A one-dimensional cluster A₂BC with contact forces

The real line holds two bosons A of mass 1, one particle B of mass 1 and one particle C of mass 3. H = Σpᵢ²/2mᵢ + Σgᵢⱼδ(xᵢ − xⱼ) over six pairs (ħ = 1), where g(AA) = 1, g(AB) = −1, g(AC) = −1 and g(BC) = −2. Is A₂BC stable, and where is the bottom E of its spectrum?

Decimal bounds, including those on the margin of stability, are rounded outwards (lower ones down, upper ones up). Percentages come from the printed bounds.

A pair of reduced mass μ has the cusp exp(−κ|x|), with κ = −μg: κ(AA) = −1 × 1/2 = −1/2, κ(AB) = 1 × 1/2 = 1/2, κ(AC) = 1 × 3/4 = 3/4 and κ(BC) = 2 × 3/4 = 3/2. So AB is bound at −½ × 1/2 × 1 = −1/4, AC is bound at −½ × 3/4 × 1 = −3/8 and BC is bound at −½ × 3/2 × 2 = −3/2.

Hall–Post: the internal kinetic energy is the sum of the pairs' relative ones with weights (mᵢ + mⱼ)/6, and each weight divides that pair's energy. Dropping the AA repulsion leaves E ≥ −2 × (1/4)/(1/3) − 2 × (3/8)/(2/3) − (3/2)/(2/3) = −39/8 = −4.8750.

Barta: E is at least the least Hψ/ψ of any positive ψ. The product ψ of the six cusps cancels every δ, and decays in each gap at the rate a = Σκ of the pairs spanning it. With vᵢ = −∂ᵢ ln ψ/mᵢ, the six orderings up to reflection have
ordering | a | v | Hψ/ψ = −Σ½mv² | probability
AABC | 3/4, 5/2, 3 | −3/4, −7/4, −1/2, 1 | −9/32 − 49/32 − 1/8 − 3/2 = −55/16 | 45/424
AACB | 3/4, 5/2, 5/2 | −3/4, −7/4, 0, 5/2 | −9/32 − 49/32 − 25/8 = −79/16 | 27/212
ABAC | 3/4, 9/4, 3 | −3/4, −3/2, −3/4, 1 | −9/32 − 9/8 − 9/32 − 3/2 = −51/16 | 25/212
ABCA | 3/4, 9/4, 3/4 | −3/4, −3/2, 1/2, 3/4 | −9/32 − 9/8 − 3/8 − 9/32 = −33/16 | 25/53
ACAB | 3/4, 9/4, 5/2 | −3/4, −1/2, −1/4, 5/2 | −9/32 − 3/8 − 1/32 − 25/8 = −61/16 | 15/106
BAAC | 5/2, 9/4, 3 | −5/2, 1/4, −3/4, 1 | −25/8 − 1/32 − 9/32 − 3/2 = −79/16 | 15/424
The least value, in AACB and BAAC, proves E ≥ −79/16 = −4.9375. The probabilities go as 1/Πa, and averaging gives E ≤ −162/53 ≤ −3.0566.

The v need not be a gradient. Squaring ∂ᵢ + mᵢvᵢ proves E ≥ −max Σ½mv² whenever the separation speeds of two neighbours, before and after their exchange, add up to at least −2g: −2 for AA, 2 for AB, 2 for AC and 4 for BC. The optimum rounds to this, with v reversed and negated in mirror images.
ordering | v | Σ½mv²
AABC | −0.59, −1.59, −0.85, 1.01 | 3.3295
AACB | −0.44, −1.44, −0.06, 2.08 | 3.3022
ABAC | −1.17, −1.51, −0.25, 0.98 | 3.29635
ABCA | −1.4, −1.48, 0.52, 1.29 | 3.31285
ACAB | −0.98, −0.47, 0.15, 2.23 | 3.30925
BAAC | −2.03, 0.31, −0.69, 0.8 | 3.30655
In ABCA, for instance, AB has −0.08 + 2.08 = 2 with BACA, BC has 2 + 2 = 4 with ACBA and CA has 0.77 + 1.23 = 2 with ABAC. Hence E ≥ −3.3295.

For an upper bound, let the rate in a gap depend freely on the two groups that it separates: a = 1 for A–ABC, 2.3 for B–A₂C, 3 for C–A₂B, 2.4 for A₂–BC and 2.5 for AB–AC.
ordering | probability | v | Σ½mv² | contacts Σga
AABC | 0.1280 | −1, −1.4, −0.6, 1 | 3.160 | 1 − 2.4 − 6 = −7.4
AACB | 0.1669 | −1, −1.4, 1/30, 2.3 | 4.127 | 1 − 2.4 − 4.6 = −6
ABAC | 0.1229 | −1, −1.5, −0.5, 1 | 3.250 | −1 − 2.5 − 3 = −6.5
ABCA | 0.3686 | −1, −1.5, 0.5, 1 | 2.500 | −1 − 5 − 1 = −7
ACAB | 0.1602 | −1, −0.5, 0.2, 2.3 | 3.540 | −1 − 2.5 − 2.3 = −5.8
BAAC | 0.0534 | −2.3, −0.2, −0.5, 1 | 4.290 | −2.3 + 2.5 − 3 = −2.8
The unrounded entries give E ≤ −3.1957, and sums of 3, 8 and 24 such functions, with identical particles told apart and then symmetrized, give −3.2215, −3.2316 and −3.2343 (1.2 s).

Against E ≤ −3.2343, relative gaps are 51% for Hall–Post, 53% for Barta and 2.3% for the unrounded v, whose bound is −3.3100 (20 ms). Dropping the AA repulsion lowers that to −3.778. Uncertified, the optimum's multipliers (and the trial state) give probability 0.274 (0.327) to ABCA, 0.216 (0.185) to AACB and 0.171 (0.168) to ACAB, the trial state's three likeliest orderings, while ⟨δ⟩ is 0.30 (0.40) for AA, 0.85 (0.82) for AB, 0.93 (0.94) for AC and 1.69 (1.67) for BC.

The same bound on the fragments gives thresholds of at least −2.6169 for A + ABC, −3/2 for A₂ + BC, −5/8 for AB + AC, at least −0.5770 for B + A₂C and at least −0.4445 for C + A₂B. So A₂BC is stable, by at least 0.6174, or about 19% of |E|.